How much frustration a ferromagnet on a six-coordinated cubic net survives, J = (J₁, −1)

Spins 1/2 sit on an infinite six-coordinated cubic net. Its 3D cell has six sites (A1 to A6), and A3(−1,−1,0) is A3 shifted by (−1,−1,0) cells. Each cell's 18 bonds form two symmetry classes:
class 1, J₁ > 0: A1–A3(−1,−1,0), A1–A3(0,−1,1), A2–A6, A2–A6(−1,−1,0), A4–A5(−1,0,0), A4–A5(−1,−1,−1) (making chains)
class 2, J₂ = −1: A1–A2, A1–A4, A1–A5(0,−1,0), A1–A6(0,0,1), A2–A3, A2–A4, A2–A5, A3–A4(0,0,−1), A3–A5, A3–A6(−1,0,0), A4–A6(−1,0,1), A5–A6(0,1,1) (making a connected net)
H = Σ J Sᵢ·Sⱼ counts each bond once, with ħ = 1. Bound J₁*, the largest J₁ at which the fully polarized state is a ground state.

Bounds are rounded outwards (lower ones down, upper ones up), and a tiny safety margin can shift even round values. Gaps and percentages come from the printed bounds.

Let p₁, p₂ average the singlet projector Π = 1/4 − S·S by class. A cell's energy exceeds the polarized state's by −6J₁p₁ + 12p₂. Three spins obey aΠ₁₂ + bΠ₂₃ ≥ Π₁₃/(1/a + 1/b) for a, b > 0, like conductances in series. The path A1–A4–A6(−1,0,1)–A5(−1,−1,0)–A3(−1,−1,0) spans a class-1 bond. Sharing each ferromagnetic coupling among that path's symmetry copies gives 1/2 to each of its four class-2 bonds. So J₁* ≥ 1/(4 × 2) = 1/8.

To test magnons of long wavelength, tilt the spins by small angles proportional to u = 0, 3, 2, 0, 7, 0 on A1, A2, A3, A4, A5, A6, growing by 0, 12 and −2 per cell along the axes. A bond's Π is then proportional to (Δu)², and by class Σ(Δu)² is 2 × 3² + 7² + 10² + 12² + 15² = 536 and 1² + 3 × 2² + 3 × 3² + 4² + 2 × 5² = 106. So J₁* ≤ 106/536 = 53/268 < 0.198.

A search for compact bound states of two, three or four magnons found none that beats one magnon.

Spread the coefficients of −6J₁p₁ + 12p₂ over a cluster to make an operator W, perhaps with added terms whose weights cancel over equivalent places. If W ≥ 0, then summing its symmetry copies shows that no state lies below the polarized one, so J₁* ≥ J₁. Here are five of 32 clusters tried with tuned weights, each the best trade-off of bound and simplicity in its size range, except V, picked as a weaker contrast:
I, A1 with two of its six neighbours and two further sites: A1, A2, A6(0,0,1), A5, A4(1,0,0)
II, a class-2 triangle with three of its twelve neighbours and three further sites: A1, A2, A4, A5, A3(0,0,1), A6(0,0,1), A1(0,1,0), A2(0,0,1), A4(1,0,0)
III, a pentagon with six of its 16 neighbours: A1, A2, A5, A4(1,0,0), A6(0,0,1), A3, A3(1,0,1), A1(1,0,0), A1(0,1,0), A2(1,0,0), A6(0,1,1)
IV, a hexagon with six of its 21 neighbours: A1, A4, A5(−1,0,0), A2(−1,0,0), A6(−2,−1,0), A3(−1,−1,0), A1(−1,0,0), A5(−1,−1,0), A6(−1,0,1), A2, A3(−1,0,0), A4(−1,−1,−1)
V, a class-2 triangle with six of its twelve neighbours and three further sites: A1, A2, A4, A3, A5(0,−1,0), A6(−1,0,1), A3(−1,−1,0), A6(−1,−1,0), A5(−1,−1,−1), A3(0,−1,0), A6(−1,0,0), A5(−1,−1,0)
The table has the best J₁ at which a search by Newton's method certified each, to 0.001, with the number of free weights in brackets.
cluster | sites | equal weights | tuned weights | added pair terms | added four-site terms | gap relative to 0.198 | seconds
I | 5 | 0.124 | 0.124 (1) | none free | none free | 37% | 0.1
II | 9 | 0.133 | 0.143 (2) | 0.160 (4) | 0.165 (10) | 17% | 0.7
III | 11 | 0.042 | 0.124 (6) | 0.132 (10) | 0.132 (19) | 33% | 8
IV | 12 | 0.085 | 0.143 (4) | 0.160 (6) | not run | 19% | 5
V | 12 | 0.124 | 0.124 (3) | 0.146 (8) | not run | 26% | 2

At J₁ = 0.14, number the sites of II from 1 to 9 and share out these weights evenly:
Π, class 1, total −0.84: −0.84 over 4–9, 5–7, 6–8
Π, class 2, total 12: 3.2 over 1–2, 1–3, 2–3; 5.6 over 1–6, 2–4, 3–5; 3.2 over 4–7, 5–8, 6–9
Interval Cholesky factorization proves W ≥ 0.0055 outside the polarized multiplet, where it vanishes, so J₁* ≥ 0.14. The table's 0.143 comes from a separate certificate at that J₁, with the weights tuned to seven decimals.

The best lower bound is the table's entry for II with added four-site terms, whose certificate isn't printed. So 0.165 ≤ J₁* ≤ 0.198. Cluster II closes 55% of the distance from 0.125 to 0.198. No state tried beats the single magnon's 0.198, but the bounds leave room for one.